Hydrogen in a hard sphere with a cubic field

In atomic units and without spin, H = ½p² − 1/r + 0.003(x⁴ + y⁴ + z⁴ − 3x²y² − 3y²z² − 3z²x²) in the continuum ball r < 4, with ψ = 0 at its wall. Enclose E, the lowest level with L_z ≡ 2 mod 4, even parity in y and odd parity in z. Levels are counted within that sector.

Bounds are rounded outwards (lower ones and floors down, upper ones up). Gaps come from the printed numbers.

Split off U = 0.003(x⁴ + y⁴ + z⁴ − 3x²y² − 3y²z² − 3z²x²), which is at least −0.512 in the ball. The rest separates, and local energies bound its first levels:
level | orbital (m) | at least | with U = −0.512
1 | 4f (2) | 1.1430 | 0.6310
2 | 6h (2) | 2.3869 | 1.8749
3 | 5f (2) | 2.9223 | 2.4103

Try f = r³(4 − r)Y(3, 2), where Y(ℓ, m) are normalized spherical harmonics with Condon–Shortley signs, taken real and going as cos mφ.
  (x⁴ + y⁴ + z⁴ − 3x²y² − 3y²z² − 3z²x²)Y(3, 2) = r⁴[−(2/33)Y(3, 2) − (20√11/429)Y(5, 2) + (5√858/858)Y(7, 6) + (0.21412)Y(7, 2)], and ⟨r⁴⟩ = 8448/91.
With ⟨½p²⟩ = 55/32 and ⟨1/r⟩ = 11/32, E ≤ 55/32 − 0.34375 − 0.016879 ≤ 1.3582, and the variance is 1.540. Temple's bound E ≥ ⟨H⟩ − variance/(ρ − ⟨H⟩) needs a floor ρ under level 2 but above ⟨H⟩, and 1.8749 is one.

To raise it, replace U by sU − 0.512(1 − s), so that every level rises with s. A floor ρ for one level then stays valid at larger s. There, each negative root of (H − ρ)v = μ(H − ρ)²v in a basis gives a floor ρ + 1/μ for one of the levels below (Lehmann). With 100 polynomials, and each s chosen beforehand from their Ritz values:
s | floor used | new floors, from level 1 | seconds, given the matrices
0.95 | 2.4103 for level 3 | 1.1042, 2.3830 | 0.004
With ρ = 2.3830 as the floor for level 2, the single function f gives about 1.35812 − 1.540/1.025, so E ≥ −0.2. Two orthogonal functions, each normalized, do better:
function | row of H | row of H² | coefficient
r³(4 − r)Y(3, 2) | 1.3581, 0.7718 | 3.3845, 7.7964 | 20
r³(4 − r)(r − 3)Y(3, 2) | 0.7718, 3.7766 | 7.7964, 30.5489 | −5
That mixture has ⟨H⟩ ≈ 483.295/425 ≈ 1.1372, ⟨H²⟩ ≈ 558.2425/425 ≈ 1.3135 and variance 0.0203, so 1.120 ≤ E ≤ 1.138.

Lehmann's lower bound is Temple's for the best mixture. Here it and Ritz's upper bound use polynomials in r, x, y and z that vanish at the wall, and Δ ≈ 1.28 is the distance to level 2.
degree | functions | Lehmann from 1.8749 | Lehmann from 2.3830 | Ritz | gap/Δ | seconds, given the matrices
4 | 1 | −1.7 | −0.2 | 1.4 | 1.3 | 0.003
5 | 2 | 1.110 | 1.121 | 1.133 | 0.0094 | 0.003
6 | 4 | 1.1210 | 1.1254 | 1.1311 | 0.0045 | 0.003
7 | 6 | 1.1248 | 1.1270 | 1.1304 | 0.0027 | 0.003
8 | 10 | 1.1260 | 1.1276 | 1.1295 | 0.0015 | 0.003
10 | 20 | 1.128972 | 1.128980 | 1.128991 | 8.6e-6 | 0.004
12 | 35 | 1.1289851 | 1.1289868 | 1.1289892 | 1.9e-6 | 0.004
14 | 56 | 1.1289888831 | 1.1289888869 | 1.1289888923 | 4.2e-9 | 0.006

The best function has ⟨x⁴ + y⁴ + z⁴ − 3x²y² − 3y²z² − 3z²x²⟩ ≈ −5.45 (f has −5.63), and its largest weights are 0.9988 on Y(3, 2), 6.7e-4 on Y(5, 2), 3.0e-4 on Y(7, 2), 1.9e-4 on Y(7, 6) and 3.0e-7 on Y(9, 6) (uncertified).

Scaling the applied field:
factor | steps in s | level 2's floor before | after | lower | upper
0.1 | 0 | 2.3357 | 2.3357 | 1.141865 | 1.141866
0.3 | 1 | 2.2333 | 2.3943 | 1.139328 | 1.139329
0.7 | 1 | 2.0285 | 2.4034 | 1.133692 | 1.133694
1 | 1 | 1.8749 | 2.3830 | 1.128988 | 1.128989
1.3 | 1 | 1.7213 | 2.4153 | 1.123885 | 1.123886